Exactly solvable pieces for the mixed-spin (1/2, 2) Heisenberg model on the three-dimensional Lieb lattice

Spins 1/2 (A sites) and 2 (B sites) sit on the infinite three-dimensional Lieb lattice (a simple cubic lattice with an extra site on every bond). Its 3D cell has four sites (A, B1 to B3), and B1(0,1,0) is B1 shifted by (0,1,0) cells. Each cell's six bonds are equivalent, with J = 1: A–B1, A–B1(0,1,0), A–B2, A–B2(0,0,1), A–B3, A–B3(−1,0,0).
H = Σ J Sᵢ·Sⱼ counts each bond once, with ħ = 1. Bound the ground-state energy per site, e.

Decimal bounds are rounded outwards (lower ones down, upper ones up). Gaps and percentages come from the printed numbers.

Let c be the mean of ⟨S·S⟩ over the bonds. There are 3/2 bonds per site, so e = (3/2)c. An operator inequality on a small piece, averaged over its symmetry copies, constrains c in any state. Minimizing e under such constraints gives a lower bound. A piece's sites are numbered as listed, and a sum of spins shares its letter with its quantum number.

Single bonds allow −3/2 ≤ c ≤ 1 for spins 1/2 and 2, so e ≥ −9/4, with the optimum c = −3/2.

Stars.
(a) On the six-arm star {A, B1, B2, B3, B1(0,1,0), B2(0,0,1), B3(−1,0,0)}, K = S₂+…+S₇ and T = S₁+K give S₁·K = (1/2)T(T+1) − (1/2)K(K+1) − 3/8, with minimum −13/2 at (K, T) = (12, 23/2) (next −6 at (11, 21/2), then −11/2 at (10, 19/2)). Its six bonds give 6c ≥ −13/2, which the last optimum's −9 violates.
By (a), e = (1/4)(6c) ≥ −13/8, now at c = −13/12.

Trial states give upper bounds.
Put B1, B2 and B3 down and A up in every cell. Then 6 of 6 bonds are antiparallel, so c = −1 and e ≤ −3/2 = −1.5.
On each antiparallel bond, with i up and j down, now apply exp(−2iθ SˣᵢSʸⱼ), and write s = sin θ, u = cos θ. These gates commute, and a partner of spin S shortens a site's mean spin by u^(2S). Summing 2S over a site's partners gives m = 24 (A) and 2 (B1, B2, B3). With g = uᵐ⁻¹, a gated bond's ⟨S·S⟩ is multiplied by gᵢgⱼ + s(gᵢ + gⱼ):
  c = −u²⁴ − su − su²³
At s = 0.08, c ≈ −1.0799 and e ≤ −1.6198.

Each row keeps the pieces above it, except in the last column. Gaps run from the exact fractions above to the −1.6198 of the gated state, relative to its magnitude.
pieces added | inequalities kept for these pieces (the strongest for each left side) | e ≥ | gap | e ≥ from these and single bonds
single bonds | 2 | −2.2500 | 39% | −2.2500
stars | 1 | −1.6250 | 0.32% | −1.6250

So −1.6250 ≤ e ≤ −1.6198.